Is there a gap in a qubit chain with the moves 0001 ↔ 0100 ↔ 1000, 0011 ↔ 1100 and 1101 ↔ 1110?

Each site of an infinite chain has the states |0⟩, |1⟩, and H = Σhᵢ, where hᵢ acts on 4 consecutive sites as P₁ + P₂ + P₃ + P₄, with orthogonal projectors on
P₁: 3|0001⟩ − 2|0100⟩ + 2|1000⟩
P₂: 2|0011⟩ − |1100⟩
P₃: |1101⟩ − 2|1110⟩
P₄: the span of |0010⟩, |1011⟩, |1111⟩
Bound Δ, the infimum of the positive spectrum over all finite defects and domain walls between zero-energy states.

All bounds are rounded outwards (lower ones down, upper ones up). The percentage width comes from the printed bounds, as does the percentage after “at least”, which is rounded down.

The moves conserve the count N(1). Up to period 3, the repeating patterns on which no term acts are 0 and 01.

Upper bounds. H maps a finite defect in such patterns only to other shapes and positions of it, and any positive level among these is at least Δ (z is the Bloch phase per step, tried at ±1). A search of hundreds of defects for low levels gave these examples:
- …000 1 000… only hops, in steps of 1. On it 17H = 34 − 4z − 4z⁻¹ − 6z² − 6z⁻² + 6z³ + 6z⁻³. At z = −1 this is 18/17.
- …1010 00100001 000… reaches more than 1000 shapes. Keeping 3, 10, 40, 200, 1000 of them, always adding the narrowest neighbour (widths up to 8, 8, 8, 8, 11), and minimizing ⟨H²⟩/⟨H⟩, which ignores zero modes, gives Δ ≤ 2.43, 0.352, 0.301, 0.286, 0.282.

On 5 sites, h₁+h₂ splits the strings on which it acts into connected classes. Those with the lowest nonzero levels are:
00001 00010 00100 01000 10000: [[9,0,−6,6,0], [0,26,0,−6,6], [−6,0,21,−4,0], [6,−6,−4,8,−4], [0,6,0,−4,4]]/17, characteristic polynomial x(17x² − 13x + 2)(17x² − 55x + 44), eigenvalues 0, (13 − √33)/34, (13 + √33)/34, (55 − √33)/34, (55 + √33)/34
00011 00110 01001 01100 10001 10100 11000: [[113,0,−30,−34,30,0,0], [0,68,0,0,0,0,−34], [−30,0,20,0,−20,0,0], [−34,0,0,17,0,0,0], [30,0,−20,0,65,−30,30], [0,0,0,0,−30,20,−20], [0,−34,0,0,30,−20,37]]/85, characteristic polynomial x³(7225x⁴ − 28900x³ + 39050x² − 20300x + 3069), eigenvalues 0 (×3), 0.252, 0.811, 1.19, 1.75
10011 11010 11100: [[4,0,−2], [0,1,−2], [−2,−2,5]]/5, eigenvalues 0, 3/5, 7/5

On 7 sites, h₁+h₂+h₃+h₄ has these lowest classes:
0000001 0000010 0000100 0001000 0010000 0100000 1000000: [[9,0,−6,6,0,0,0], [0,26,0,−6,6,0,0], [−6,0,30,−4,−6,6,0], [6,−6,−4,34,−4,−6,6], [0,6,−6,−4,25,−4,0], [0,0,6,−6,−4,8,−4], [0,0,0,6,0,−4,4]]/17, eigenvalues 0.0540, 0.255, 0.524, 1.07, …
the 21 strings connected to 0000011: eigenvalues 0.0494, 0.0752, 0.280, 0.324, …
the 31 strings connected to 0000111: eigenvalues 0.00836, 0.0185, 0.0868, 0.111, …
the 28 strings connected to 0001111: eigenvalues 0.00597, 0.0971, 0.111, 0.570, …
0010101 (and 4 more with this spectrum): 1
the 12 strings connected to 0011111: eigenvalues 0.593, 0.833, 0.933, 1.30, …
0101101 0101110: [[6,−2], [−2,9]]/5, eigenvalues 1, 2
0110111 0111011 0111101 0111110: [[6,−2,0,0], [−2,10,−2,0], [0,−2,10,−2], [0,0,−2,14]]/5, characteristic polynomial 125x⁴ − 1000x³ + 2860x² − 3440x + 1456, eigenvalues 1.00, 1.64, 2.36, 3.00
1011011 1011101 1011110: [[11,−2,0], [−2,10,−2], [0,−2,14]]/5, eigenvalues 8/5, 12/5, 3
1101111 1110111 1111011 1111101 1111110: [[11,−2,0,0,0], [−2,10,−2,0,0], [0,−2,15,−2,0], [0,0,−2,15,−2], [0,0,0,−2,19]]/5, eigenvalues 1.61, 2.38, 2.67, 3.36, …

Lower bounds. Let εₘ be the least nonzero level of m consecutive terms with open ends. Terms more than 3 apart commute, so their products are ≥ 0, and ‖h‖ ≤ 1. Squaring the block and adding its translates, as Knabe did, then gives Δ ≥ (mεₘ − 3²)/(m − 3), which no length below makes positive. More flexibly, a semidefinite program makes Σᵢⱼhᵢhⱼ/(m − |i − j|) − γΣhᵢ/m + Y⊗1 − 1⊗Y ≥ 0 on the block, where Y acts on the excited states of m − 1 terms, within each class of strings that they connect. Over all translates Y cancels and only distant products are missing, so H² ≥ γH and Δ ≥ γ.
m | largest matrix | εₘ ≥ | in the class of | unknowns in Y | γ | seconds
4 | 31 | 0.00597 | 0001111 | 277 | 0.0117 | 0.1
5 | 62 | 0.0298 | 00000111 | 1285 | 0.242 | 0.8
6 | 122 | 0.0554 | 000000001 | 5288 | 0.263 | 18
7 | 244 | 0.0554 | 0000000001 | – | not run | 0.09

What mattered at m = 5. Each version of that inequality is limited by a worst block state (uncertified), whose products at distance 0, 1, … add up to about the best γ, in units of its energy. With Y = 0 it has 51, 2, ≈0, 46, 1% of its energy on successive terms, whereas Y forces equal shares.
version | % of its energy in the leading parts of h | products by distance | γ
Y = 0 | P₃: 54, P₄: 44, P₂: 2 | 1.000, −0.093, 0.071, −2.143, 0.0001 | none
no products beyond distance 3 | P₁: 58, P₄: 41, P₂: 1, the rest: <1 | 1.000, −0.426, −0.082, −0.302 | 0.190
full | P₁: 60, P₄: 39, P₂: 1, the rest: <1 | 1.000, −0.458, −0.052, −0.282, 0.033 | 0.242

So 0.263 ≤ Δ ≤ 0.282, a width of 6.7% of the upper bound. The level ε₇ ≤ 0.0555, with 23, 51, 22, 2, 1, 1, <1% of its energy on successive terms, lies at least 78% below Δ: the ends put it inside the bulk gap.